Second-order bounds on the occupation of 21a in glycolic acid

Glycolic acid, C₂H₄O₃, has the SMILES OCC(=O)O, whose order numbers its heavy atoms. The conformer taken has these (x, y, z) in Å: O1 (0.04, 0.36, 1.80), C2 (0.04, −0.51, 0.71), C3 (−0.02, 0.26, −0.60), O4 (−0.07, 1.47, −0.65), O5 (−0.03, −0.54, −1.68), H on O1 (0, 1.26, 1.43), H on C2 (−0.83, −1.20, 0.74), H on C2 (0.94, −1.14, 0.69), H on O5 (−0.07, 0.05, −2.46). Ĥ is the Coulomb Hamiltonian of 8 electrons (32 more are frozen) in 8 orbitals: 17a² 18a² 19a² 20a² of Hartree–Fock (RHF) in cc-pVDZ, and the span of their 4 most occupied MP2 natural virtuals. Its rounded integrals define a finite-basis problem, not the continuum one. Energies are in Eh, with totals counted from E(RHF) = −302.688 Eh. The Fock levels are 17a −0.535 (55% on O1), 18a −0.499 (56% on O4), 19a −0.470 (64% on O4), 20a −0.456 (68% on O1), 21a 0.382 (60% on C3), 22a 0.810, 23a 0.967 and 24a 1.064. Percentages are uncertified weights of orbitals on atoms and, below, of vectors in excitations i → a of the RHF determinant (only the largest are listed).

ψ is the lowest of 1764 ¹A states (in C₁), and A is the occupation of 21a, the number of electrons in that orbital. Operators are projected on these states. Enclose ⟨A⟩ in ψ with a width quadratic in the error of the trial states φ: Ritz vectors in the Hartree–Fock determinant's Krylov spaces. A sharp floor under the second level may be used. Bounds are rounded outwards. Widths are taken from the printed bounds; other table entries, intermediate steps and diagnostics use unrounded values.

As exceptions, shares of the width and ratios quoted in the text come from the printed numbers. The bound s on the sine of φ's angle to ψ is rounded up.

The one-electron matrix of A has the rounded eigenvalues 0 (×7), 1. Filling the unrounded ones from either end with 4 pairs gives A₋ = 0 ≤ A ≤ A₊ = 2. The second ¹A level (92% 19a → 21a), rounded down, is β = 0.376. A verified Cholesky factorization of Ĥ − β plus a rank-one term proves that only ψ lies below it (this step needs the whole matrix, and is not timed below). Let E and a be the means in φ, r = (Ĥ − E)φ, σ = ‖r‖ and f = (A − a)φ. By Temple and Eckart, the sine of φ's angle to ψ is at most s = σ/√(σ² + (β − E)²).

For x ⊥ φ, subtracting [Ĥ, |x⟩⟨φ| − |φ⟩⟨x|] from A leaves ⟨A⟩ unchanged since ψ is an eigenstate (the hypervirial theorem). In φ, the mean becomes a′ = a − 2⟨r, x⟩ and the spread ρ = ‖f − Kx‖, where K is Ĥ − E projected off φ. Splitting ψ along and across φ then puts ⟨A⟩ between a′ ∓ 2sρ + s²(A∓ − a′ ∓ 2σ‖x‖), and solving Kx ≈ f removes the term linear in s.

Krylov 6 has E = −0.0585 and σ = 0.005251, so s = 0.005251/√(0.005251² + 0.4345²) ≈ 0.0121. It has a = 0.029198, ‖f‖ = 0.2201 and ⟨r, f⟩ = 0.000107. On f, K has mean 1.4244 and root mean square 1.4688, so the best multiple is x = (1.4244/1.4688²) f = 0.660 f, with ρ = 0.2201×√(1 − (1.4244/1.4688)²) ≈ 0.0537. With x minimizing ρ among m vectors f, Kf, …:
m | ms | ρ | ‖x‖ | a′ | 2sρ | lower | upper
0 | – | 0.220 | 0 | 0.029198 | 0.00532 | 0.023 | 0.035
1 | 7 | 0.0537 | 0.145 | 0.029056 | 0.00130 | 0.0277 | 0.0307
2 | 14 | 0.0179 | 0.164 | 0.029146 | 0.000433 | 0.0287 | 0.0299
4 | 23 | 0.00358 | 0.168 | 0.029151 | 8.65×10⁻⁵ | 0.02905 | 0.02953
8 | 34 | 0.000399 | 0.168 | 0.029164 | 9.63×10⁻⁶ | 0.02914 | 0.02947
16 | 49 | 3.98×10⁻⁶ | 0.168 | 0.029165 | 9.63×10⁻⁸ | 0.02915 | 0.02946

At m = 8 the bounds are 0.029164 − 9.63×10⁻⁶ − 0.000146×(0.029 + 0.0018) and 0.029164 + 9.63×10⁻⁶ + 0.000146×(1.971 + 0.0018). The two terms in ρ are then 5.8% of the width, against 89% at m = 0. The last x is 87% 18a² → 21a², and its largest contributions to a′ − a are −9.6×10⁻⁵ (18a 19a → 21a 22a), 2.8×10⁻⁵ (18a → 21a) and −2.6×10⁻⁵ (18a² → 21a²).

Diagonalization gives 0.029172, from which these errors are counted. Each row uses the first m within 15% of its best width, and the last column divides its width by 0.0292, the distance from RHF's 0 to the uncertified true 0.0292 (A₋ or A₊ marks a bound no better than that):
φ | dimension | σ | s | error of a | of the last a′ | width at m = 0 | m used | lower | upper | relative width
RHF | 1 | 0.347 | 0.679 | −0.029 | −0.029 | 0.93 | 0 | A₋ | 0.93 | 32
Krylov 2 | 2 | 0.0929 | 0.211 | −0.014 | −0.0037 | 0.17 | 4 | 0.021 | 0.116 | 3.3
Krylov 4 | 4 | 0.0208 | 0.0478 | −0.0019 | −0.00017 | 0.045 | 8 | 0.0288 | 0.0336 | 0.16
Krylov 6 | 6 | 0.00525 | 0.0121 | 2.6×10⁻⁵ | −7.0×10⁻⁶ | 0.012 | 8 | 0.02914 | 0.02947 | 0.011
Krylov 8 | 8 | 0.00149 | 0.00344 | 2.9×10⁻⁵ | −1.7×10⁻⁶ | 0.0032 | 16 | 0.029169 | 0.029194 | 0.00086

For RHF the commutator gains less than 15%. From Krylov 2 to Krylov 8, s falls 61-fold, the plain width 53-fold and the corrected one 3800-fold. The largest changes of occupation from RHF are 17a −0.009, 18a −0.029, 19a −0.014, 21a +0.029 and 22a +0.015 (uncertified).

Changing C3–O4 from 1.21 Å (moving its two sides rigidly), with new orbitals, Krylov 8 gives:
C3–O4 | RHF | range | s | m | ρ | a′ | lower | upper
1.10 Å | 0 | [0, 2] | 0.0048 | 8 | 0.00029 | 0.018291 | 0.018287 | 0.018339
1.40 Å | 0 | [0, 2] | 0.0093 | 16 | 5.0×10⁻⁶ | 0.04447 | 0.04446 | 0.04464
1.60 Å | 0 | [0, 2] | 0.017 | 16 | 3.3×10⁻⁵ | 0.04744 | 0.04742 | 0.04796
1.90 Å | 0 | [0, 2] | 0.059 | 8 | 0.0037 | 0.0760 | 0.0752 | 0.0831

So ⟨A⟩ rises at each step from 1.10 Å to 1.90 Å.